Free energy of the four-level solid-on-solid model on the honeycomb lattice

The infinite honeycomb lattice has sites A and B in each cell (x,y). The bonds are A–B, A–B(−1,0), A–B(0,−1) and their translates, where a bare letter means cell 0. Each site has a height h = 0 to 3, with steps gᵢⱼ = |hᵢ − hⱼ|, and eᵢ is 1 at either wall (h = 0 or 3) and 0 between them. The Boltzmann weight has a factor (2/5)^gᵢⱼ for each bond and (3/2)^eᵢ for each site. Z sums these weights on a box of N sites with free boundaries. Bound p = lim (ln Z)/N, which is −βf per site.

Bounds are rounded outwards (lower ones down, upper ones up). Gaps and percentages come from the printed numbers.

Give the states 0, 1, 2, 3 independent probabilities (1459/1552, 43/776, 3/776, 1/1552) on every site. By Gibbs–Bogoliubov, p is at least any state's entropy plus its mean log weight, here 0.2446 + 0.1844 ln(2/5) + 0.9407 ln(3/2), so p ≥ 0.4570.

Order the sites by y, then x, then letter, and write the weight as a product of one factor W per site, which depends on that site and on a few earlier ones, its shield. Summing over the last site turns its W into a number R(shield), and so on backwards, so each site multiplies Z by between min R and max R. Moving a positive factor from some sites in one W to their translates in another leaves p unchanged, and can make R more even. Each site is numbered 0, and its shield 1, 2, … is the first k of its list, but always includes those before the semicolon, with which it interacts.
A: B(−1,0), B(0,−1); B(1,−1), B(2,−1), B(3,−1), B(−2,0)
B: A; B(1,−1), B(−1,0), B(2,−1), B(3,−1), B(−2,0)
Shield states are listed up to reflecting the heights.

With nothing moved, only the sites that interact with site 0 matter.
A: W = (2/5)^(g₀₁ + g₀₂) · (3/2)^e₀, so R(00) = 1.500 + 0.160 + 0.026 + 0.006 = 1.692, R(01) = R(10) = 0.600 + 0.400 + 0.064 + 0.015 = 1.079, R(02) = R(13) = 0.2400 + 2×0.1600 + 0.0384 = 0.5984, R(03) = 2×0.0960 + 2×0.0640 = 0.3200, R(11) = 0.240 + 1 + 0.160 + 0.038 = 1.438, R(12) = 2×0.0960 + 2×0.4000 = 0.9920.
B: W = (2/5)^g₀₁ · (3/2)^e₀, so R(0) = 3/2 + 2/5 + 4/25 + 12/125 = 539/250, R(1) = 3/5 + 1 + 2/5 + 6/25 = 56/25.
Hence, rounding outwards, 0.3200 × 539/250 ≤ e^(2p) ≤ 1.692 × 56/25, and −0.186 ≤ p ≤ 0.667.

At k = 1, move factors from 1 of A to 0 of B and 1 of B to 0 of A.
A: W = (2/5)^(g₀₁ + g₀₂) · (3/2)^e₀ · 2^e₁ · (3/4)^e₀, so R(00) = 2.250 + 0.320 + 0.051 + 0.009 = 2.630, R(01) = 1.851, R(02) = 1.058, R(03) = 0.5440, R(10) = 0.9255, R(11) = 1.369, R(12) = 0.9440, R(13) = 0.0288 + 2×0.1600 + 0.1800 = 0.5288.
B: W = (2/5)^g₀₁ · (3/2)^e₀ · (1/2)^e₀ · (4/3)^e₁, so R(0) = 1 + 8/15 + 16/75 + 8/125 = 679/375, R(1) = 3/10 + 1 + 2/5 + 3/25 = 91/50.
Hence, rounding outwards, 0.5288 × 679/375 ≤ e^(2p) ≤ 2.631 × 91/50, and −0.022 ≤ p ≤ 0.784.

At k = 2, move factors from 1 of A to 0 of B; 2 of A to 0 of B; 1 of B to 0 of A; 2 of B to 0 of B and 1,2 of A to 0,2 of B.
A: W = (2/5)^(g₀₁ + g₀₂) · (3/2)^e₀ · (6/5)^(e₁ + e₂) · (7/12)^e₀ · (11/7)^g₁₂, so R(00) = 1.260 + 0.230 + 0.037 + 0.005 = 1.532, R(01) = R(10) = 0.660 + 0.754 + 0.121 + 0.017 = 1.552, R(02) = R(13) = 0.415 + 2×0.474 + 0.066 = 1.429, R(03) = 2×0.3129 + 2×0.3576 = 1.341, R(11) = 0.140 + 1 + 0.160 + 0.022 = 1.322, R(12) = 2×0.0880 + 2×0.6286 ≈ 1.433.
B: W = (2/5)^g₀₁ · (3/2)^e₀ · (5/6)^(2e₀) · (12/7)^e₁ · (7/10)^(e₀ − e₂) · (7/11)^g₀₂, so R(00) = 1.786 + 0.623 + 0.159 + 0.029 = 2.597, R(01) = 1.688, R(02) = 1.268, R(03) = 1.221, R(10) = 1.600, R(11) = 1.487, R(12) = 1.229, R(13) = 0.1074 + 0.5785 + 0.3636 + 0.1667 ≈ 1.216.
Hence, rounding outwards, 1.322 × 1.216 ≤ e^(2p) ≤ 1.552 × 2.598, and 0.237 ≤ p ≤ 0.698.

Next, arbitrary moved factors are optimized for each side separately, the lower one by a local search, which tries breaking the symmetry only up to k = 5. The upper bound is then the Markov entropy decomposition, which replaces the entropy per site by that of a site given its shield. Gaps are relative to Δ = p + 0.1290, the gain over uniformly random states, which is 0.611 at the midpoint of the best bounds.
k | shield states | p ≥ | p ≤ | gap/Δ | time
1 | 10 | 0.475 | 0.624 | 24% | 0.2 s
2 | 16 | 0.478 | 0.539 | 10% | 0.3 s
3 | 64 | 0.478 | 0.509 | 5.1% | 0.5 s
4 | 256 | 0.4790 | 0.4887 | 1.6% | 0.9 s
5 | 1,024 | 0.4790 | 0.4866 | 1.2% | 8 s
6 | 4,096 | 0.4790 | 0.4840 | 0.82% | 39 s

Adding B(2,−1) for A and B(2,−1) for B at k = 4 divides the gap by 3.2, while adding B(3,−1) for A and B(3,−1) for B at k = 5 removes 22% of it. The table's best lower bound uses factors that break the symmetry as the product state does. The symmetric ones found give only 0.339. The Bethe approximation, 0.4817, is not excluded by the bounds. At k = 4, the upper bound is 0.667 with nothing moved, 0.6236 with one-site factors, 0.4907 with pairs and 0.4887 with triples, as with all factors.

The local distribution that attains the k = 6 upper bound has, uncertified, ⟨gᵢⱼ⟩ = 0.211 and ⟨eᵢ⟩ = 0.842, against 0.123 and 0.941 in the product state. With the weight (3/2)^(eᵢ) changed to w^(eᵢ), w = 5/4 gives p ≤ 0.3482 and w = 9/5 gives p ≤ 0.6447. As p is convex in ln w, with slope ⟨eᵢ⟩, chords to p ≥ 0.4790 prove 0.71 ≤ ⟨eᵢ⟩ ≤ 0.91, averaged over sites.